Four estimates tested against bounds for the transverse-field Ising model on two triangles that share a side

The bonds ⟨ij⟩ are 1–2, 1–3, 2–3, 2–4, 3–4. With Pauli matrices, H = Σ J ZᵢZⱼ − Σ h Xᵢ. On which side of the lowest eigenvalue E₀ do the usual estimates from three moments of a state φ fall?
  (a) J = 1; h = 4; φ is built from a configuration of lowest energy
  (b) J = 2; h = 1; φ is spread over all configurations

Bounds are rounded outwards (lower ones down, upper ones up), while estimates and Ritz values are rounded to the nearest. Percentages come from the rounded numbers as printed.

(a) No off-diagonal element is positive, so by Perron–Frobenius some ground state is nonnegative and has every symmetry. Up to the site permutations (1 4) and (2 3), and flipping all spins, the amplitudes (with their weights) are ψ₁ on ↑↑↑↑ (2), ψ₂ on ↓↑↑↑ (4), ψ₃ on ↑↓↑↑ (4), ψ₄ on ↓↓↑↑ (4), ψ₅ on ↓↑↑↓ (2). The weight w counts the configurations that share an amplitude. H is symmetric for the squared norm Σ wψ², and ⟨H⟩ = Σ wψ(Hψ)/Σ wψ². On the amplitudes, H acts as
  (Hψ)₁ = 5ψ₁ − 8ψ₂ − 8ψ₃
  (Hψ)₂ = −4ψ₁ + ψ₂ − 8ψ₄ − 4ψ₅
  (Hψ)₃ = −4ψ₁ − ψ₃ − 8ψ₄ − 4ψ₅
  (Hψ)₄ = −8ψ₂ − 8ψ₃ − ψ₄
  (Hψ)₅ = −8ψ₂ − 8ψ₃ − 3ψ₅

φ = (0, 0, 0, 0, 1) has Hφ = (0, −4, −4, 0, −3) and H²φ = (64, 8, 16, 64, 73). Its means of H, H² and H³ are −6/2, 146/2, −822/2, so its energy is η = −3, with variance σ² = 64 and third central moment κ = 192. In the span of φ and Hφ, the Ritz values are η + y ± √(y² + σ²) with y = κ/(2σ²), here −3/2 ± √(9/4 + 64) ≈ −9.639, 6.639, and φ's squared overlap with the lower state is p = [1 + y/√(y² + σ²)]/2 ≈ 0.592.

For any positive ψ, the lowest level is a weighted average of the entry-by-entry ratios Hψ/ψ, as the overlap of ψ with that nonnegative ground state shows. So the least ratio is a lower bound (Barta), while ⟨H⟩ is an upper bound. ψ = (34, 42, 48, 47, 54) gives Hψ = (−550, −686, −776, −767, −882), with ratios of about −16.18, −16.33, −16.17, −16.32, −16.33. The least gives E₀ ≥ −49/3 ≥ −16.3334, and ⟨H⟩ = (−37400 − 115248 − 148992 − 144196 − 95256)/(2312 + 7056 + 9216 + 8836 + 5832) ≤ −16.2724.

Hence −16.3334 ≤ E₀ ≤ −16.2724, a gap of 0.46% of the trial energy's depth below the best unsymmetrized configuration (at −3). Numerically (uncertified) E₀ ≈ −16.2728, so the lower bound has over 99% of the slack.

Set against that enclosure, the estimates from φ (with the Ritz values and p unrounded) are
  Weinstein, η − σ: −11.000, above E₀
  Temple, η − σ²/(β − η) with the upper Ritz value for β: −9.639, above E₀
  Davidson, which multiplies the lower Ritz value's gain on η by 2 − p: −12.347, above E₀
  connected moments, η − σ⁴/κ: −24.333, below E₀
Temple's formula has returned the lower Ritz value, an upper bound: it needs a β that is at most the second level. Weinstein's interval η ± σ always holds some level, but here not the lowest.

(b) Now
  (Hψ)₁ = 10ψ₁ − 2ψ₂ − 2ψ₃
  (Hψ)₂ = −ψ₁ + 2ψ₂ − 2ψ₄ − ψ₅
  (Hψ)₃ = −ψ₁ − 2ψ₃ − 2ψ₄ − ψ₅
  (Hψ)₄ = −2ψ₂ − 2ψ₃ − 2ψ₄
  (Hψ)₅ = −2ψ₂ − 2ψ₃ − 6ψ₅

φ = (1, 1, 1, 1, 1) has Hφ = (6, −2, −6, −6, −10) and H²φ = (76, 12, 28, 28, 76). Its means of H, H² and H³ are −64/16, 576/16, −2048/16, so η = −4, with σ² = 20 and κ = 176. The Ritz values are 2/5 ± √(484/25 + 20) ≈ −5.874, 6.674, and p ≈ 0.851.

ψ = (3, 8, 14, 9, 48) gives Hψ = (−14, −53, −97, −62, −332), with ratios of about −4.67, −6.625, −6.93, −6.89, −6.92. The least gives E₀ ≥ −97/14 ≥ −6.9286, and ⟨H⟩ = (−84 − 1696 − 5432 − 2232 − 31872)/(18 + 256 + 784 + 324 + 4608) ≤ −6.8974.

Hence −6.9286 ≤ E₀ ≤ −6.8974, a gap of 3.5% of the trial energy's depth below the best unsymmetrized configuration (at −6). Numerically E₀ ≈ −6.8990, so the lower bound has 95% of the slack.

Set against that enclosure, the estimates from φ (with the Ritz values and p unrounded) are
  Weinstein: −8.472, below E₀
  Temple: −5.874, above E₀
  Davidson: −6.154, above E₀
  connected moments: −6.273, above E₀